Metropolis dynamics of an Ising chain with second-neighbour coupling

Each site of an infinite chain has a spin + or −. A configuration's weight has a factor 3/2 for each pair of equal neighbours, 2/3 for each equal pair at distance 2 and 4 for each + spin. Each site flips at the rate min(1, new weight/old weight). Bound the generator's gap Δ in equilibrium.

All bounds are rounded outwards (lower ones down, upper ones up), and the certificate's g − Σa is rounded down. The percentage width comes from the printed bounds, as does the percentage after “at least”, which is rounded down.

Minus the generator is H = Σhᵢ, where hᵢ flips site i (the dot), and is a projector times the sum g of its two rates:
context | + → − | − → + | g
++·++ ++·−− +−·+− −+·−+ −−·++ −−·−− | 1/4 | 1 | 5/4
++·+− −+·++ −+·−− −−·+− | 1/9 | 1 | 10/9
++·−+ +−·++ +−·−− −−·−+ | 9/16 | 1 | 25/16
+−·−+ | 1 | 64/81 | 145/81
−+·+− | 4/81 | 1 | 85/81

Path coupling gives Δ ≥ κ if a one-site difference between two copies always heals faster, by κ, than it spreads. It spreads to a neighbour at the difference of that neighbour's two flip rates. The worst contexts, one for each net rate:
context | healing rate | spreading rates at offsets −2,−1,1,2 | net
++−+·++−− | 10/9 | 0, 7/16, 5/36, 5/36 | 19/48
++++·++++ | 5/4 | 5/36, 5/16, 5/16, 5/36 | 25/72
++−+·+++− | 10/9 | 0, 7/16, 5/16, 5/81 | 97/324
++++·+−++ | 10/9 | 5/36, 5/16, 7/16, 0 | 2/9
++−+·+−++ | 85/81 | 0, 7/16, 7/16, 0 | 113/648
So Δ ≥ 113/648. Taking each rate at its worst over all contexts, as Dobrushin does, leaves 85/81 − 7/16 − 7/16 − 7/16 − 7/16, which fails.

On 2 free sites (in parentheses) between fixed ones, the slowest blocks of H are
++(++,+−,−+,−−)+− (and 5 more with this spectrum): [[52,−16,−36,0], [−144,225,0,−81], [−144,0,180,−36], [0,−144,−144,288]]/144, characteristic polynomial x(2304x³ − 11920x² + 18760x − 9225), eigenvalues 0, 1.05, 1.40, 2.72
+−(++,+−,−+,−−)+− (and 1 more with this spectrum): [[793,−64,−729,0], [−1296,2592,0,−1296], [−1296,0,1440,−144], [0,−1024,−1296,2320]]/1296, eigenvalues 0, 1.05, 1.61, 2.85
−+(++,+−,−+,−−)+− (and 1 more with this spectrum): [[8,−4,−4,0], [−36,45,0,−9], [−36,0,45,−9], [0,−36,−36,72]]/36, characteristic polynomial x(4x − 5)(36x² − 125x + 90), eigenvalues 0, 1.02, 5/4, 2.45
−+(++,+−,−+,−−)−− (and 1 more with this spectrum): [[388,−324,−64,0], [−1296,1440,0,−144], [−1296,0,2025,−729], [0,−1296,−1296,2592]]/1296, eigenvalues 0, 1.02, 1.32, 2.63

On 3 free sites, the slowest blocks of H are
−+(+++,++−,+−+,+−−,−++,−+−,−−+,−−−)−− (and 1 more with this spectrum): [[612,−324,−144,0,−144,0,0,0], [−1296,1684,0,−324,0,−64,0,0], [−1296,0,2349,−729,0,0,−324,0], [0,−1296,−1296,2736,0,0,0,−144], [−1296,0,0,0,1764,−144,−324,0], [0,−1296,0,0,−1296,3321,0,−729], [0,0,−1296,0,−1296,0,2916,−324], [0,0,0,−1296,0,−1296,−1296,3888]]/1296, eigenvalues 0, 1.03, 1.09, 1.46, 2.15, …
−−(+++,++−,+−+,+−−,−++,−+−,−−+,−−−)−−: [[712,−324,−64,0,−324,0,0,0], [−1296,1584,0,−144,0,−144,0,0], [−1296,0,2754,−729,0,0,−729,0], [0,−1296,−1296,2916,0,0,0,−324], [−1296,0,0,0,1584,−144,−144,0], [0,−1296,0,0,−1296,2916,0,−324], [0,0,−1296,0,−1296,0,2916,−324], [0,0,0,−1296,0,−1296,−1296,3888]]/1296, eigenvalues 0, 1.02, 1.12, 1.45, 2.25, …

A short certificate, checked exactly, is M = 0.5{h₁,h₂} + 0.5{h₂,h₃} + {h₁,h₃} + ΣᵢΣ_P aᵢ(P) g(P) Pᵢ ≥ 0, where h = Σg(P) P, with one projector P for each context:
context | g | a₁, a₂, a₃ | g − Σa
++·++, ++·−− | 5/4 | 0.15, 0.08, 0.12 | 0.9
++·+− | 10/9 | 0.1, 0.04, 0.07 | 0.901
++·−+ | 25/16 | 0.3, 0.1, 0.26 | 0.9025
+−·++ | 25/16 | 0.27, 0.1, 0.29 | 0.9025
+−·+− | 5/4 | 0.2, 0.03, 0.12 | 0.9
+−·−+ | 145/81 | 0.5, −0.1, 0.49 | 0.900
+−·−− | 25/16 | 0.2, 0.15, 0.31 | 0.9025
−+·++ | 10/9 | 0.07, 0.04, 0.1 | 0.901
−+·+− | 85/81 | 0, 0.1, 0.04 | 0.909
−+·−+ | 5/4 | 0.15, 0.05, 0.15 | 0.9
−+·−− | 10/9 | 0.1, 0, 0.11 | 0.901
−−·++ | 5/4 | 0.13, 0.1, 0.12 | 0.9
−−·+− | 10/9 | 0.2, −0.01, 0.02 | 0.901
−−·−+ | 25/16 | 0.29, 0.1, 0.27 | 0.9025
−−·−− | 5/4 | 0.15, 0.1, 0.1 | 0.9
The anticommutators have total weight 1 at each distance up to 2, as in H², and farther terms commute and have products ≥ 0. So the translates of M add up to at most H² − 0.9H, and Δ ≥ 0.9.

The transfer matrix on ++, +−, −+, −− is [[24,6,0,0], [0,0,16,9], [36,4,0,0], [0,0,24,6]]/6. From 9x⁴ − 45x³ + 20x² − 100x − 100 = 0 its top eigenvalue is 5.078, with left vector (1, 0.2205, 0.1797, 0.08111) and right (1, 1.078, 1.323, 1.298). Unrounded, these give P(+++) = 0.4983, P(++−) = 0.1343, P(+−+) = 0.0969, P(+−−) = 0.0535, P(−++) = 0.1343, P(−+−) = 0.0161, P(−−+) = 0.0535, P(−−−) = 0.0131.

Upper bounds. A test function Σₓe^(ikx)uₓ gives Δ ≤ f/S, its Dirichlet form over its variance, per site. Below, [w] is 1 where the string w occurs and 0 elsewhere. For u = spin at k = π/3, f sums probability × rate × |change|² over one direction of each move that contributes: +(−→+) 0.1504 × 1 × 4; −(−→+)+ 0.05347 × 1 × 4; +−(−→+)−+ 0.008457 × 64/81 × 4; +−(−→+)−− 0.002074 × 1 × 4; −−(−→+)− 0.002582 × 1 × 4. S is the Fourier sum of the covariances at all distances, and both come from unrounded values. The best few distinct bounds from each length of string, with k the best multiple of π/2 or π/3 for each u:
u | mean | covariance at distance 0, 1, … | k | S | f | Δ ≤
spin | 0.566 | 0.680, 0.0780, −0.0715 | π/3 | 0.861 | 0.861 | 1.000
[++] | 0.633 | 0.232, 0.0981, −0.00769 | π/3 | 0.368 | 0.398 | 1.09
[+−] | 0.150 | 0.128, −0.0226, −0.0123 | π/2 | 0.1559 | 0.2152 | 1.39
[+++] | 0.498 | 0.250, 0.144, 0.0609 | π/3 | 0.353 | 0.461 | 1.31
[++−] | 0.134 | 0.116, −0.0180, −0.0180 | π/3 | 0.117291 | 0.165378 | 1.41
[++++] | 0.393 | 0.238, 0.155, 0.0895, 0.0378 | 0 | 0.787 | 1.15 | 1.47
Optimizing u on 3, 4, 5, 7, 9 sites (4, 8, 16, 64, 256 parameters, 0.5 s) gives Δ ≤ 0.9676, 0.9660, 0.9655, 0.9654, 0.9654 at k = 19π/48.

Lower bounds. Let εₘ be the least nonzero level of m consecutive terms with the worst fixed boundary. Terms more than 2 apart commute, so their products are ≥ 0, and ‖h‖ ≤ 145/81. Squaring the block and adding its translates, as Knabe did, then gives Δ ≥ (mεₘ − 2² × 145/81)/(m − 2). Gosset and Mozgunov's weights j(m + 1 − j) on the terms give (225/196)(ε₈ − 232/243) at m = 8. More flexibly, a semidefinite program makes Σᵢⱼhᵢhⱼ/(m − |i − j|) − γΣhᵢ/m + Y⊗1 − 1⊗Y ≥ 0 on the block, where Y acts on the excited states of m − 1 terms, within each class of strings that they connect. Over all translates Y cancels and only distant products are missing, so H² ≥ γH and Δ ≥ γ.
m | largest matrix | εₘ ≥ | that boundary | Knabe | Gosset–Mozgunov | unknowns in Y | γ | seconds
3 | 8 | 1.022 | −−…−− | none | none | 96 | 0.929 | 0.07
4 | 16 | 1.018 | −+…+− | none | none | 448 | 0.953 | 0.1
5 | 32 | 1.006 | −−…−− | none | none | 1920 | 0.9637 | 2
6 | 64 | 1.012 | −+…+− | none | none | – | not run | 0.03
7 | 128 | 0.9958 | −−…−− | none | none | – | not run | 0.1
8 | 256 | 0.9965 | −−…−− | 0.135 | 0.0479 | – | not run | 0.5

What mattered at m = 5. Each version of that inequality is limited by a worst block state (uncertified), whose products at distance 0, 1, … add up to about the best γ, in units of its energy. With Y = 0 it has 15, 35, <1, 35, 15% of its energy on successive terms, whereas Y forces equal shares.
version | % of its energy in the leading contexts | products by distance | γ
Y = 0 | ++·++: 52, ++·−+: 15, +−·++: 15, ++·+−: 4, the rest: 14 | 1.346, −0.224, −0.216, 0.001, ≈0 | 0.906
no products beyond distance 2 | ++·++: 41, ++·−+: 15, +−·++: 15, ++·+−: 5, the rest: 24 | 1.340, −0.116, −0.285 | 0.938
full | ++·++: 41, ++·−+: 15, +−·++: 15, ++·+−: 5, the rest: 24 | 1.345, −0.118, −0.267, 0.003, 0.001 | 0.9637

So 0.9637 ≤ Δ ≤ 0.9654, a width of 0.18% of the upper bound. The level ε₈ exceeds Δ by at least 3.2%.